Counting the levels of a potential that changes its power

In the continuum in three dimensions, H = −∇² + V(r) (ħ = 1, mass ½), with V(r) = 30√(1 + r). For E = 64, 60 and 53, limit the number N(ℓ) of levels below E with angular momentum ℓ, and the total Σ(2ℓ + 1)N(ℓ).

Limits and their constants are rounded outwards to the digits shown (lower ones down, upper ones up), before being turned into whole counts. The tables' limits and the percentages come from the printed numbers.

In t = ln r, N(ℓ) counts the levels of −d²/dt² − q below −λ², where λ = ℓ + ½ and q = r²(E − V). At E = 64, q = 64r² − 30r²√(1 + r), which peaks at r ≈ 2.3 and vanishes at 3.55. As q ≤ 50.27 ≤ 7.5², only ℓ ≤ 6 can count (Hardy). Each nodal interval needs its own share of ∫q₊^p dt, where q₊ = max(q, 0) (Bargmann for p = 1, otherwise Glaser–Martin–Grosse–Thirring):
∫q₊ dt ≈ 59.470, times 1/2, gives N ≤ 29.74/λ
∫q₊² dt ≈ 2028.6, times 3/16, gives N ≤ 380.4/λ³
∫q₊⁴ dt ≈ 3549100, times 945/8192, gives N ≤ 409500/λ⁷
∫√q₊ dt ≈ 12.806, times 2/π, gives N ≤ 8.16, as V is monotonic (Calogero–Cohn)
Solvable wells in t, with y ∝ r^b, give both limits. Morse's c + A(2y − y²) has ⌈(√A − √(λ² − c))/|b| − ½⌉ levels. Pöschl and Teller's c + Ay/(1 + y)² has ⌈(√(A + b²/4) − 2√(λ² − c))/b − ½⌉ levels. A negative count means none. Interval arithmetic proves:
(a) Aimed at ℓ = 4, y = (r/2.3)^(3/2) allows q ≥ −10.74 + 61(2y − y²), so N ≥ ⌈4.706 − 2√(λ² + 10.74)/3⌉.
(b) Aimed at ℓ = 0, y = (r/2.2)^(3/2) allows q ≥ −3.96 + 49(2y − y²), so N ≥ ⌈25/6 − 2√(λ² + 3.96)/3⌉.
(c) Aimed at ℓ = 4, y = (r/2.1)⁴ allows q ≤ 14.52 + 160y/(1 + y)², so N ≤ ⌈2.702 − √(λ² − 14.52)/2⌉ for λ² > 14.52.
(d) Aimed at ℓ = 0, y = (r/2.2)^(5/4) allows q ≤ 51(2y − y²), so N ≤ ⌈5.214 − 4λ/5⌉.
The table has the three integral limits that depend on λ, which are to be rounded down, and the lettered ones, which are to be rounded up. Then come the range that all the limits prove, Calogero and Cohn's included, and the true N from a validated node count.
ℓ | p=1 | p=2 | p=4 | (a) | (b) | (c) | (d) | proved | N
0 | 59.5 | 3050 | 52500000 | 2.49 | 2.79 | none | 4.82 | 3–5 | 4
1 | 19.9 | 113 | 24000 | 2.30 | 2.50 | none | 4.02 | 3–5 | 3
2 | 11.9 | 24.4 | 671 | 1.95 | 2.03 | none | 3.22 | 3–4 | 3
3 | 8.50 | 8.88 | 63.7 | 1.50 | 1.48 | none | 2.42 | 2–3 | 2
4 | 6.61 | 4.18 | 10.96 | 0.99 | 0.88 | 1.51 | 1.62 | 1–2 | 2
5 | 5.41 | 2.29 | 2.69 | 0.43 | 0.26 | 0.72 | 0.82 | 1 | 1
6 | 4.58 | 1.39 | 0.84 | −0.15 | −0.37 | 0.07 | 0.02 | 0 | 0
The total, 71, is bracketed by 3 + 9 + 15 + 14 + 9 + 11 = 61 and 5 + 15 + 20 + 21 + 18 + 11 = 90. For ℓ ≤ 6, Bargmann alone allows 388, and all the integrals 186. Numerically, as λ rises from ½, N drops at λ ≈ 1.11, 2.90, 4.61 and 6.27. These have Σλ ≈ 14.89 and Σλ³ ≈ 370.2, which are 50% and 97% of their Lieb–Thirring limits, 29.74 and 380.4.

At E = 60, q = 30r²(2 − √(1 + r)), which peaks at r ≈ 1.9 and vanishes at 3.00. As q ≤ 32.23 ≤ 6.5², only ℓ ≤ 5 can count. The integrals are about 38.000, 830.71, 597060 and 10.224, so N ≤ 19.01/λ, 155.8/λ³, 68880/λ⁷ and 6.51.
(a) Aimed at ℓ = 4, y = (r/1.9)^(3/2) allows q ≥ −5.52 + 37(2y − y²), so N ≥ ⌈3.555 − 2√(λ² + 5.52)/3⌉.
(b) Aimed at ℓ = 0, y = (r/2)² allows q ≥ −0.01 + 32(2y − y²), so N ≥ ⌈2.328 − √(λ² + 0.01)/2⌉.
(c) Aimed at ℓ = 4, y = (r/1.8)⁴ allows q ≤ 10.17 + 96y/(1 + y)², so N ≤ ⌈2.000 − √(λ² − 10.17)/2⌉ for λ² > 10.17.
(d) Aimed at ℓ = 0, y = (r/1.9)^(5/4) allows q ≤ 33(2y − y²), so N ≤ ⌈4.096 − 4λ/5⌉.
ℓ | p=1 | p=2 | p=4 | (a) | (b) | (c) | (d) | proved | N
0 | 38.1 | 1250 | 8820000 | 1.95 | 2.07 | none | 3.70 | 3–4 | 3
1 | 12.7 | 46.2 | 4040 | 1.69 | 1.57 | none | 2.90 | 2–3 | 2
2 | 7.61 | 9.98 | 113 | 1.26 | 1.07 | none | 2.10 | 2–3 | 2
3 | 5.44 | 3.64 | 10.8 | 0.74 | 0.57 | 1.28 | 1.30 | 1–2 | 1
4 | 4.23 | 1.71 | 1.85 | 0.17 | 0.07 | 0.42 | 0.50 | 1 | 1
5 | 3.46 | 0.94 | 0.46 | −0.44 | −0.43 | −0.24 | −0.30 | 0 | 0
The total, 35, is bracketed by 3 + 6 + 10 + 7 + 9 = 35 and 4 + 9 + 15 + 14 + 9 = 51.

At E = 53, q = 53r² − 30r²√(1 + r), which peaks at r ≈ 1.4 and vanishes at 2.12. As q ≤ 12.8 ≤ 4.5², only ℓ ≤ 3 can count. The integrals are about 14.989, 130.06, 14736.6 and 6.4058, so N ≤ 7.495/λ, 24.39/λ³, 1700/λ⁷ and 4.08.
(a) Aimed at ℓ = 2, y = (r/1.4)^(3/2) allows q ≥ −4.37 + 17(2y − y²), so N ≥ ⌈2.248 − 2√(λ² + 4.37)/3⌉.
(b) Aimed at ℓ = 0, y = (r/1.3)^(3/2) allows q ≥ −1.46 + 13(2y − y²), so N ≥ ⌈1.903 − 2√(λ² + 1.46)/3⌉.
(c) Aimed at ℓ = 2, y = (r/1.3)⁴ allows q ≤ 4.27 + 36y/(1 + y)², so N ≤ ⌈1.082 − √(λ² − 4.27)/2⌉ for λ² > 4.27.
(d) Aimed at ℓ = 0, y = (r/1.4)^(5/4) allows q ≤ 13(2y − y²), so N ≤ ⌈2.385 − 4λ/5⌉.
ℓ | p=1 | p=2 | p=4 | (a) | (b) | (c) | (d) | proved | N
0 | 14.99 | 196 | 218000 | 0.81 | 1.03 | none | 1.99 | 2 | 2
1 | 4.997 | 7.23 | 99.5 | 0.53 | 0.61 | none | 1.19 | 1–2 | 1
2 | 2.998 | 1.57 | 2.79 | 0.07 | 0.05 | 0.38 | 0.39 | 1 | 1
3 | 2.15 | 0.57 | 0.27 | −0.47 | −0.57 | −0.33 | −0.41 | 0 | 0
The total, 10, is bracketed by 2 + 3 + 5 = 10 and 2 + 6 + 5 = 13.

Where the rounded working above lands on a short decimal, the bound is taken one unit further out, to allow for the digits not shown.